A donor in a flat parabolic dot

The confinement has ω_x = 0.5 and ω_y = 1. In effective atomic units and without spin, H = ½p² + 0.125x² + ½y² − 1/r. Enclose E, the lowest level with even parity under x → −x and even parity under y → −y, in the 2D continuum.

Bounds, including intermediate ones, are rounded outwards (lower ones down, upper ones up), and each ε up to which W ≥ 0 is proved is rounded down. Gaps and percentages come from the printed numbers.

Expanded, H = H₀ − 1/r with H₀ = ½p² + 0.125x² + ½y². Its normal modes have Ω = 0.5 along x; Ω = 1 along y. So its spectrum in the sector starts at E₀ = 0.75.

Dropping the harmonic terms leaves the Coulomb level n = 1/2, so E ≥ −2. Giving 0.48p² to the attraction puts its level n = 1/2 at −2/0.96. Then H₀ − 0.48p² starts at 0.75·√0.04 ≥ 0.150. Together, E ≥ −1.934. From above, the trial function e^(−λr) with n, abs(m) = 1/2, 0 has ⟨H⟩ = 0.5λ² − 2λ + 0.46875/λ², and λ = 2.1 gives E ≤ −1.888.

To prove E ≥ ε, show that H − ε has no negative eigenvalue. For a share t of the kinetic energy, write H − ε = [t(p² + λ²)/2 − 1/r] + W. The bracket is diagonal in the Sturmians, which are Coulomb functions with the common exponent λ and ⟨1/r⟩ = 1. Its entries are tλn − 1, with n = radial nodes + |m| + ½, so only the first few are negative. If W ≥ 0, then W ≥ WP(PWP)⁻¹PW for any projector P (Aronszajn), and with P on a few Sturmians that leaves a finite matrix. For one function φ, with w = ⟨s, Wφ⟩ on each Sturmian s, the determinant changes sign, so that one negative eigenvalue is lifted, if ⟨φ, Wφ⟩ + Σw²/(tλn − 1) < 0. Sturmians left out of a table have w = 0.

Take t = 0.887, λ = 2.2 and ε = −1.896. Then H₀ − 0.4435p² starts at 0.75·√0.113 ≥ 0.25211. That is at least ε + tλ²/2 = 0.25054, so W ≥ 0. For the single Sturmian φ with n, abs(m) = 1/2, 0,
  Wφ = [0.1243/r − 0.524 + 0.125x² + ½y²]φ.
The table has each operator's element between s and φ at λ = 1. By scaling, w is their sum with the weights −0.524/2.2 ≈ −0.23818, 0.125/2.2³ ≈ 0.011739 and 0.5/2.2³ ≈ 0.046957, plus 0.1243 for s = φ.
s (n, abs(m)) | overlap | x² | y² | w | tλn − 1 | w²/(tλn − 1)
1/2, 0 | 1/2 | 3/8 | 3/8 | 0.02722 | −0.0243 | −0.03049
3/2, 0 | −1/2 | −9/8 | −9/8 | 0.05306 | 1.9271 | 0.001461
5/2, 0 | 0 | 9/8 | 9/8 | 0.06603 | 3.8785 | 0.001124
5/2, 2 | 0 | 5√3/8 | −5√3/8 | −0.03812 | 3.8785 | 3.747e-4
7/2, 0 | 0 | −3/8 | −3/8 | −0.02201 | 5.8299 | 8.3e-5
7/2, 2 | 0 | −√15/8 | √15/8 | 0.01705 | 5.8299 | 5.0e-5
The last column and ⟨φ, Wφ⟩ = 0.02722 add up to −1.8e-4 < 0. That lifts the bracket's only negative entry, so E ≥ −1.896.

Now P takes all Sturmians with n ≤ N. The upper bound is Rayleigh–Ritz's in the same shells, with its own λ, and both are checked in interval arithmetic.
N | functions | λ | t | lower | upper | gap/binding | seconds, given λ
1/2 | 1 | 2.3 | 0.8325 | −1.89524 | −1.8887 | 0.0025 | 0.01
3/2 | 2 | 2.2 | 0.887 | −1.89508 | −1.8929 | 8.2e-4 | 0.01
5/2 | 4 | 2.4 | 0.78 | −1.894766 | −1.89459 | 6.7e-5 | 0.009
9/2 | 9 | 2.4 | 0.78 | −1.8947411 | −1.8947337 | 2.8e-6 | 0.01
13/2 | 16 | 2.4 | 0.78 | −1.89473965 | −1.89473939 | 9.8e-8 | 0.01
The binding energy obeys 2.64473939 ≤ E₀ − E ≤ 2.64473965, and relative gaps use its lower end. The earlier lower bounds fall short of the best upper one by 4.0% (free atom), 1.5% (shared kinetic energy) and 0.048% (one-function projection). For a host like GaN (mass 0.22, permittivity 9.5) the energy unit is 66.3 meV, so this level lies about 175 meV below E₀.

Perturbation theory from −2 adds 15/128 at first order, and −0.01516 (|m| = 0) and −0.002918 (|m| = 2) at second order. Its total, −1.90089, is below the best lower bound by 0.23% of the binding energy.

At N = 5/2 and λ = 2.4, a small t leaves more Sturmians with tλn < 1, and a large t makes W ≥ 0 fail sooner:
t | 1/(tλ) | W ≥ 0 is proved up to ε = | lower
0.08 | 5.21 | 0.488 | none found
0.2 | 2.08 | 0.094 | −1.9004
0.4 | 1.04 | −0.572 | −1.8960
0.78 | 0.534 | −1.8947 | −1.894766
0.89 | 0.468 | −2.315 | −2.315

The best Ritz function's moments (uncertified), with the first trial's in brackets, are ⟨1/r⟩ ≈ 4.18 (4.20), ⟨x²⟩ ≈ 0.166 (0.170) and ⟨y²⟩ ≈ 0.152 (0.170). The weights of abs(m) = 0 and 2 are 0.99965 and 3.5e-4.

Varying a factor on the confining frequencies:
factor | E₀ | binding at least | at most
0.3 | 0.225 | 2.2145 | 2.2146
0.7 | 0.525 | 2.4709 | 2.4710
1 | 0.75 | 2.6447 | 2.6448
1.4 | 1.05 | 2.8569 | 2.8570

The sector's lowest level of H + gy² is concave in g, and its slope is the mean ⟨y²⟩. So the chords between lower bounds at ±g and E ≤ −1.89473939 enclose that mean.
g | lower at g | lower at −g | mean ≥ | ≤
0.04 | −1.88869577 | −1.90084922 | 0.1510 | 0.1528
0.004 | −1.89413239 | −1.89534768 | 0.15175 | 0.15208
0.0004 | −1.89467890 | −1.89480041 | 0.1512 | 0.1526